Temple's bound by hand for the lowest S level of charges −2, −3, +6 with masses 3, 1, ∞

Particles 1, 2 and 3 have charges −2, −3, +6 and masses 3, 1, ∞, and move in continuous space. With ħ = 1,
H = p₁²/6 + p₂²/2 − 12/r₁ − 18/r₂ + 6/r₁₂,
where r₁ and r₂ are measured from particle 3.
The S sector has L = 0 and even parity. Its continuum starts at E∞ = −216, the 1s energy of the pair (1, 3). Enclose its lowest level E₁ with a single exponential, relative to the binding energy B = E∞ − E₁.

Bounds are rounded outwards (lower ones down, upper ones up). Gaps and the final percentages come from the printed numbers.

The next level. Removing the positive term 6/r₁₂ lowers the first levels to −378 (1s1s), −256.5 (1s2s) and −234 (1s3s). On 1s1s and 1s2s, r₁₂ has the matrix D ≈ [0.09516, −0.02883; −0.02883, 0.3366], and by Cauchy–Schwarz 1/r₁₂ is at least the operator that is D⁻¹ on them and 0 elsewhere (Bazley's projection). Adding 6D⁻¹ to their energies gives [−313.27, 5.54; 5.54, −238.20], with eigenvalues −313.68 and −237.79. 1s3s and the higher states stay put, so, rounding down, E₂ ≥ −237.8. With no level in between, (H − E₁)(H + 237.8) ≥ 0, which is Temple's E₁ ≥ ⟨H⟩ − σ²/(−237.8 − ⟨H⟩) for a state with ⟨H⟩ < −237.8 and variance σ².

An uncorrelated function. Take φ = exp(−35.5r₁ − 15r₂), with θᵢ the angle at particle i:
Hφ/φ = −7741/24 − 1/(6r₁) − 3/r₂ + 6/r₁₂.
Here ⟨1/r₁⟩ = 35.5, ⟨1/r₂⟩ = 15 and ⟨1/r₁₂⟩ ≈ 12.7463, so ⟨H⟩ ≈ −322.542 − 5.917 − 45.000 + 76.478 = −296.981, which rounds up to −296.98. Also ⟨1/r₁₂²⟩ ≈ 286.485, ⟨1/r₁²⟩ = 2520.5, ⟨1/(r₁r₁₂)⟩ ≈ 485.519, ⟨1/r₂²⟩ = 450 and ⟨1/(r₂r₁₂)⟩ ≈ 269.356. The covariances of 1/r₁, 1/r₂ and 1/r₁₂ are
[1260.3, 0, 33.025; 0, 225.00, 78.162; 33.025, 78.162, 124.02].
Weighted by the coefficients in Hφ/φ, the diagonal gives 35 + 2025 + 4465 and the cross terms −2880, so σ² ≈ 3645. Subtracting 3645/59.18 gives −358.6 ≤ E₁ ≤ −296.98.

A correlated function. Take φ = exp(−36r₁ − 17.5r₂ + 3.1r₁₂):
Hφ/φ ≈ −375.532 − 0.5/r₂ + 28/(15r₁₂) + 37.2 cos θ₁ + 54.25 cos θ₂.
Here ⟨1/r₂⟩ ≈ 14.841, ⟨1/r₁₂⟩ ≈ 11.913, ⟨cos θ₁⟩ ≈ 0.41703 and ⟨cos θ₂⟩ ≈ 0.85789, so ⟨H⟩ ≈ −375.532 − 7.421 + 22.238 + 15.514 + 46.541 = −298.66. The covariances of 1/r₂, 1/r₁₂, cos θ₁ and cos θ₂ are
[232.1, 73.34, 2.037, −1.906; 73.34, 102.8, −0.5428, −1.117; 2.037, −0.5428, 0.2750, −0.03101; −1.906, −1.117, −0.03101, 0.06891].
Weighted by the coefficients in Hφ/φ, the diagonal gives 58 + 358 + 381 + 203 and the cross terms −536, so σ² ≈ 464. Subtracting 464/60.86 gives −306.29 ≤ E₁ ≤ −298.66.

For scale, a separate calculation with 126 Hylleraas terms gives −299.5748 ≤ E₁ ≤ −299.5725, whose upper end gives B ≈ 83.6. These are several choices of exp(−αr₁ − βr₂ + γr₁₂), some tuned on a coarse grid:
choice | α, β, γ | E₁ ≤ | σ² | E₁ ≥ | gap/B
hydrogenic | 36, 18, 0 | −290.00 | 5770 | −401 | 1.3
tuned for ⟨H⟩ at γ = 0 | 34.5, 14, 0 | −297.60 | 3860 | −362.2 | 0.77
tuned for Temple at γ = 0 | 35.5, 15, 0 | −296.98 | 3645 | −358.6 | 0.74
tuned for ⟨H⟩ | 35.5, 16, 2.25 | −299.06 | 851 | −312.96 | 0.17
tuned for Temple | 36, 17.5, 3.1 | −298.66 | 464 | −306.29 | 0.091
exact cusps | 36, 18, 4.5 | −297.71 | 953.2 | −313.63 | 0.19

One more term, ψ = (1 + t f) exp(−36r₁ − 17.5r₂ + 3.1r₁₂), with t chosen for the lower bound:
f | t | E₁ ≤ | σ² | E₁ ≥ | gap/B
r₁₂² | −3 | −298.118 | 425 | −305.17 | 0.084
r₁r₂ cos θ₃ | 12 | −299.06 | 263 | −303.36 | 0.051
(r₁ − r₂)² | 1.6 | −298.82 | 435 | −305.95 | 0.085
r₂² | 4.9 | −298.85 | 427.5 | −305.86 | 0.084
The table leaves out f = r₁₂, r₁r₂, r₁, r₂ and (r₁₂ − r₂), each of which removes under 3% of the lower bound's error. For f = r₁r₂ cos θ₃, in Lehmann's form, E₁ ≥ −237.8 + ‖(H + 237.8)ψ‖²/⟨ψ|H + 237.8|ψ⟩ ≈ −237.8 − (4167.7 − 27.175t + 0.95880t²)/(60.860 + 0.021864t − 0.0028958t²), which at t = 12 is at least −303.36.

Measured from −299.5725, that function's upper bound is 0.61% of B higher and its lower bound 4.5% lower, against 94% without repulsion. Bazley's small matrix itself gives E₁ ≥ −313.7, which is 17% lower.